Temple's bound for BeHeH₆¹¹⁺ as a piece of the face-centred cubic lattice

Nuclei 1–8, of charges 2, 1, 1, 1, 1, 1, 1, 4, are fixed at (0,0,0), (0,0,2), (0,1,1), (1,0,1), (1,1,2), (1,2,1), (2,1,1) and (2,2,2), in units of 0.5/√2. An electron in ℝ³, at distances r₁, …, r₈ from them, has H = −½Δ − 2/r₁ − 1/r₂ − … − 1/r₇ − 4/r₈ in atomic units. We enclose its ground energy E from a trial function's mean ⟨H⟩ and variance σ².

Bounds are rounded outwards (lower ones down, upper ones up), and gaps come from the printed numbers. Each basis's ⟨H⟩ and Eckart's numerator are rounded up, and ρ and Eckart's denominator down.

The point group Cs makes the sites within {3,4} and {6,7} equivalent. The distances, which the sums use unrounded, are
site | to 1 | to 2 | to 3 | to 4 | to 5 | to 6 | to 7 | to 8 | others' charge/distance, summed | ⟨H⟩ in its 1s orbital
1 | 0 | 0.707 | 0.5 | 0.5 | 0.866 | 0.866 | 0.866 | 1.22 | 12.1 | −12.5
2 | 0.707 | 0 | 0.5 | 0.5 | 0.5 | 0.866 | 0.866 | 1 | 15.1 | −9.31
3 | 0.5 | 0.5 | 0 | 0.5 | 0.5 | 0.5 | 0.707 | 0.866 | 18.0 | −9.80
5 | 0.866 | 0.5 | 0.5 | 0.5 | 0 | 0.5 | 0.5 | 0.5 | 20.3 | −10.1
6 | 0.866 | 0.866 | 0.5 | 0.707 | 0.5 | 0 | 0.5 | 0.5 | 18.9 | −9.92
8 | 1.22 | 1 | 0.866 | 0.866 | 0.5 | 0.5 | 0.5 | 0 | 10.9 | −18.6

The ground state has no node, so the group leaves it unchanged, and all trial functions below are invariant too. If ρ is at most the next level of that symmetry, then ⟨(H−E)(H−ρ)⟩ ≥ 0, so E ≥ ⟨H⟩ − σ²/(ρ − ⟨H⟩) once ⟨H⟩ < ρ. Birman–Schwinger with N Sturmian shells on each of the 8 sites and a bounded tail certifies these floors under the first three such levels:
N | lowest | second | third | time
2 | −23.6 | −17.6 | −14.4 | 30 ms
4 | −20.4 | −15.7 | −11.5 | 50 ms
6 | −20.1 | −15.4 | −11.5 | 0.1 s
8 | −20.0 | −15.3 | −11.4 | 0.9 s
9 | −19.93 | −15.27 | −11.40 | 1.9 s
So take ρ = −15.3.

As a first trial function u, add up
e^(−15r₁²);
−e^(−2r₂²) + e^(−15r₂²);
e^(−15rᵢ²) for i = 3,4;
2e^(−2r₅²) + 3e^(−15r₅²);
3e^(−15rᵢ²) for i = 6,7;
e^(−2r₈²) + 10e^(−15r₈²).
With T = −½Δ and V = T − H, normalized u has ⟨T⟩ = 8.31, ⟨V⟩ = 27.36, ‖Tu‖² = 212.0, 2⟨Tu,Vu⟩ = 675.7 and ⟨V²⟩ = 924.9. So ⟨H⟩ is in [−19.05, −19.04] and σ² = ‖Hu‖² − ⟨H⟩² ≈ 212.0 − 675.7 + 924.9 − 362.8, from unrounded integrals, is at most 98.5, which gives E ≥ −19.05 − 98.5/3.74 ≥ −45.4.

Now give each site Gaussians with exponents 0.4×2.5ʲ, j = 0–31 for s, 1–10 for p, 1–6 for d and 2–4 for f, and keep their combinations of that symmetry; the interval integrals take 32 s. Temple uses the Ritz vector, and Lehmann's bound is Temple's maximized over the basis, which grows in j or in angular momentum, whichever gives the smaller σ². The split is the percentage of σ² within 0.03 of a site, from 0.03 to 0.3, and beyond 0.3 (uncertified).
basis | size | ⟨H⟩ | σ² ≤ | split | Temple | Lehmann | its gap/(−E)
s, j≤3 | 24 | −19.28 | 52.0 | 38/53/9 | −32.4 | −24.7 | 27%
s, j≤6 | 42 | −19.77 | 38.1 | 81/16/3 | −28.3 | −22.5 | 14%
s, j≤10 | 66 | −19.78 | 9.71 | 72/18/10 | −22.0 | −21.2 | 7.1%
s, j≤15 | 96 | −19.787 | 3.48 | 22/50/28 | −20.57 | −20.50 | 3.6%
sp, j≤15 | 236 | −19.868 | 0.835 | 89/9/2 | −20.06 | −19.98 | 0.56%
sp, j≤20 | 266 | −19.8686 | 0.173 | 47/43/10 | −19.907 | −19.900 | 0.16%
spd, j≤20 | 398 | −19.8695 | 0.0756 | 97/2/1 | −19.887 | −19.885 | 0.078%
spd, j≤25 | 428 | −19.86950 | 0.00976 | 80/14/6 | −19.8717 | −19.8715 | 0.010%
spd, j≤31 | 464 | −19.869504 | 0.00272 | 29/51/20 | −19.87010 | −19.86997 | 0.0023%
spdf, j≤31 | 554 | −19.869513 | 0.000914 | 59/24/17 | −19.86972 | −19.86971 | 0.00099%
In the last row Temple's bound is 0.000914/4.57 ≈ 0.00020 under ⟨H⟩, and beats the Sturmian floor −19.93.

Raising the top exponent from 3.6×10⁷ to 3.6×10⁹ divides σ² by 7.7 and lifts Temple's bound by 0.015, while the unrounded ⟨H⟩ moves by less than 10⁻⁹. A missing cusp costs variance in proportion to (charge × ψ)² at the site. The best ψ has |ψ| = 0.30 at {1}, |ψ| = 0.34 at {2}, |ψ| = 0.63 at {3,4}, |ψ| = 1.4 at {5}, |ψ| = 1.2 at {6,7} and |ψ| = 3.9 at {8}, which, counting every site, predicts shares of <1%, <1%, <1%, 1%, 1% and 98%; within 0.03 of the sites, the row spd, j≤20 has <1%, <1%, <1%, 1%, 1% and 98%. In the row s, j≤6, Lehmann's vector cuts Temple's error, measured from −19.869513, 3.2-fold although only 53% of it is the wanted state; 46% is the last row's second Ritz state, at −15.2.

Leaving out some of the 554 functions moves the two unrounded bounds as follows:
left out | ⟨H⟩ rises by | Lehmann falls by
j>10 | 6.9×10⁻⁵ | 0.37
exponents up to 1 | 9.8×10⁻⁶ | 5.5×10⁻⁵
p | 0.0013 | 0.045
d | 0.00047 | 0.0084
f | 9.1×10⁻⁶ | 0.00026
those on {1} | 0.00059 | 0.0034
those on {2} | 0.00018 | 0.0057
those on {3,4} | 0.0014 | 0.014
those on {5} | 0.0025 | 0.12
those on {6,7} | 0.0059 | 0.25
those on {8} | 0.24 | 0.23

With ρ = −17.6 from N = 2, Temple's last gap would be 0.00040 in place of 0.00020. Lehmann's method with two levels under ρ = −11.4 gives E ≥ −19.86962. Its floor for the second level of this symmetry, with the second Ritz value, puts that level in [−15.21592, −15.21577], which is [4.65359, 4.65385] above E. By Eckart's inequality, at most (⟨H⟩ − E)/(ρ − E) ≤ 0.00011/4.56 ≤ 2.5×10⁻⁵ of the last Ritz vector's squared norm lies outside the true state. Altogether −19.86962 ≤ E ≤ −19.869513.